Adsorbed layer on the Lieb lattice, with a hard core, V₃, V₃′, ε_A and ε_B

The infinite Lieb lattice consists of the integer points (x, y) with no odd coordinate (type A) or one (type B), with metric R² = x² + y². Each site has an occupation n = 0 or 1, and H = Σ V nᵢnⱼ, counting each pair once, with couplings labelled by symmetry class. No two particles may form a pair of class 1 or 2. A particle also costs ε_A on type A and ε_B on type B. The particles model adatoms on the top (A) and bridge (B) sites of an fcc(100) face, ignoring any lower symmetry of the substrate.

class | R² | example | pairs per site
1 | 1 | (0,0) to (1,0), A–B | 4/3
2 | 2 | (1,0) to (0,1), B–B | 4/3
3 | 4 | (0,0) to (2,0), A–A | 2/3
3′ | 4 | (−1,0) to (1,0), B–B, a site at its midpoint | 2/3

Bound the least energy per site E₀ at each coverage θ from 0 to close packing, for (V₃, V₃′, ε_A, ε_B) = (8, 8, 0, 7), (3, 2, 0, 3), (12, 9, 1, 0), (10, 4, 0, 3) and (4, 1, 0, 0).

With spatial averages θ = ⟨n⟩ and P = ⟨nᵢnⱼ⟩, the energy per site is E = (2/3)V₃P₃ + (2/3)V₃′P₃′ + (1/3)ε_A θ_A + (2/3)ε_B θ_B. An inequality that holds in every state of a small cluster can be averaged over all the cluster's symmetry images. That makes it a linear constraint on these moments in any configuration, periodic or not. Below, a, b, c, … are the values on a cluster's sites, in order, and brackets give the classes of their pairs. Coexisting domains of two structures attain the chord between their points (θ, E). Kanamori's method proves a chord to be E₀ by writing E minus the chord as a sum of nonnegative terms. Overall θ = (θ_A + 2θ_B)/3.

For (8, 8, 0, 7), E = (14/3)θ_B + (16/3)P₃ + (16/3)P₃′. A search of periodic cells suggests these structures, with moments (θ_A, θ_B, P₃, P₃′):
I: the empty lattice; (0, 0, 0, 0); θ = 0, E = 0
II: particles only where x + y ≡ 0 mod 4 (6-site √2×√2 cell); (1/2, 0, 0, 0); θ = 1/6, E = 0
III: particles only where x + 2y ≡ 0 mod 6 (9-site cell); (1/3, 1/6, 0, 0); θ = 2/9, E = 7/9
IV: particles only at (0,0), (2,2), (0,3), with periods (4,0), (2,4) (12-site cell); (1/2, 1/8, 1/8, 0); θ = 1/4, E = 5/4
V: particles only where 2x + y ≡ 0 mod 4 (6-site cell); (1/2, 1/4, 1/4, 1/4); θ = 1/3, E = 23/6

Chord I–II is exact, as E = (14/3)θ_B + (16/3)P₃ + (16/3)P₃′ ≥ 0.
On the 6-site cluster a (0,0), b (1,0), c (2,0), d (0,1), e (2,1), f (1,2) [types ABABBB; ab, ad, bc, bd, be, ce, df, ef excluded; ac in class 3; bf, de in a further class 3″, with R² = 4; ae, af, cd, cf in a further class 4, with R² = 5], L₁ = ⟨ac(1−f) + f(1−a)(1−b)(1−c) + (1−a)(1−b)(1−c)(1−d)(1−e)⟩ = 1 − 2θ_A − 2θ_B + 2P₃ ≥ 0.
Chord II–III is exact, as E − (14θ − 7/3) = (7/3)L₁ + (2/3)P₃ + (16/3)P₃′ ≥ 0.
On the centred square a (0,−1), b (−1,0), c (0,0), d (1,0), e (0,1) [types BBABB; ab, ac, ad, bc, be, cd, ce, de excluded; ae, bd in 3′], the integer N = a+b+c+d+e has ⟨N⟩ = θ_A + 4θ_B and ⟨N²⟩ = θ_A + 4θ_B + 4P₃′, so (N−1)(N−2) ≥ 0 gives L₂ = 1 − θ_A − 4θ_B + 2P₃′ ≥ 0.
Chord III–IV is exact, as E − (17θ − 3) = (8/3)L₁ + (1/3)L₂ + (14/3)P₃′ ≥ 0.
On (0,0), (1,0), (2,0) [types ABA; ab, bc excluded; ac in 3], (a+b+c−1)(a+b+c−2) ≥ 0 gives L₃ = 1 − 2θ_A − θ_B + P₃ ≥ 0.
Chord IV–V is exact, as E − (31θ − 13/2) = (3/2)L₁ + (8/3)L₂ + (7/3)L₃ ≥ 0.
On (−1,0), (1,0) [types BB; in class 3′], L₄ = ⟨a(1−b)⟩ = θ_B − P₃′ ≥ 0.
Also 1/3 − θ = (1/3)L₂ + (2/3)L₄, so V is close-packed.

So at chemical potential μ the ground state has θ = 1/6 for 0 < μ < 14, θ = 2/9 for 14 < μ < 17 and θ = 1/4 for 17 < μ < 31. A linear program at fixed θ also bounds E₀, starting from the range that the one-site moments leave each term alone (Fréchet's inequalities). The table gives its bound at the θ of II, III, IV and V as larger clusters are admitted, and the worst gap there, relative to |E| = 23/6 of V.

θ | 1/6 | 2/9 | 1/4 | 1/3 | gap
each term alone (Fréchet) | 0 | 7/18 | 7/12 | 7/6 | 70%
plus L on ≤ 3 sites | 0 | 14/27 | 7/9 | 14/9 | 59%
plus L on ≤ 5 sites | 0 | 14/27 | 1 | 10/3 | 13%
plus L on ≤ 6 sites | 0 | 7/9 | 5/4 | 23/6 | 0

For (3, 2, 0, 3), E = 2θ_B + 2P₃ + (4/3)P₃′. The candidates are:
I: θ = 0, E = 0
II: θ = 1/6, E = 0
IV: θ = 1/4, E = 1/2
V: θ = 1/3, E = 4/3

Chord I–II is exact, as E = 2θ_B + 2P₃ + (4/3)P₃′ ≥ 0.
Chord II–IV is exact, as E − (6θ − 1) = L₁ + (4/3)P₃′ ≥ 0.
Chord IV–V is exact, as E − (10θ − 2) = (2/3)L₁ + (2/3)L₂ + (2/3)L₃ ≥ 0.
So θ = 1/6 for 0 < μ < 6 and θ = 1/4 for 6 < μ < 10. At θ = 1/3 the linear program's bound, with Fréchet's inequalities always kept, drops from 4/3 to 10/9 without L₁, 1 without L₂ and 11/9 without L₃. No other single L matters there.

For (12, 9, 1, 0), E = (1/3)θ_A + 8P₃ + 6P₃′. The candidates are:
I: θ = 0, E = 0
VI: particles only at (0,1), with periods (2,2), (2,−2) (6-site √2×√2 cell); (0, 1/4, 0, 0); θ = 1/6, E = 0
III: θ = 2/9, E = 1/9
VII: particles only where x ≡ 1 mod 2 (3-site cell); (0, 1/2, 0, 1/2); θ = 1/3, E = 3

Chord I–VI is exact, as E = (1/3)θ_A + 8P₃ + 6P₃′ ≥ 0.
Chord VI–III is exact, as E − (2θ − 1/3) = (1/3)L₂ + 8P₃ + (16/3)P₃′ ≥ 0.
Chord III–VII is exact, as E − (26θ − 17/3) = (8/3)L₁ + 3L₂ + (8/3)P₃ ≥ 0.
So θ = 1/6 for 0 < μ < 2 and θ = 2/9 for 2 < μ < 26. At θ = 1/3 the linear program's bound drops from 3 to 19/9 without L₁ and 0 without L₂. No other single L matters there.

For (10, 4, 0, 3), E = 2θ_B + (20/3)P₃ + (8/3)P₃′. The candidates are:
I: θ = 0, E = 0
II: θ = 1/6, E = 0
III: θ = 2/9, E = 1/3
VII: θ = 1/3, E = 7/3

Chord I–II is exact, as E = 2θ_B + (20/3)P₃ + (8/3)P₃′ ≥ 0.
Chord II–III is exact, as E − (6θ − 1) = L₁ + (14/3)P₃ + (8/3)P₃′ ≥ 0.
Chord III–VII is exact, as E − (18θ − 11/3) = (7/3)L₁ + (4/3)L₂ + 2P₃ ≥ 0.
So θ = 1/6 for 0 < μ < 6 and θ = 2/9 for 6 < μ < 18. At θ = 1/3 the linear program's bound drops from 7/3 to 14/9 without L₁ and 1 without L₂. No other single L matters there.

For (4, 1, 0, 0), E = (8/3)P₃ + (2/3)P₃′. The candidates are:
I: θ = 0, E = 0
III: θ = 2/9, E = 0
VII: θ = 1/3, E = 1/3

Chord I–III is exact, as E = (8/3)P₃ + (2/3)P₃′ ≥ 0.
Chord III–VII is exact, as E − (3θ − 2/3) = (1/3)L₁ + (1/3)L₂ + 2P₃ ≥ 0.
So θ = 2/9 for 0 < μ < 3. At θ = 1/3 the linear program's bound drops from 1/3 to 2/9 without L₁ and 0 without L₂. No other single L matters there.

The searches whose results were kept took 0.1 s, with candidate clusters and inequalities already listed.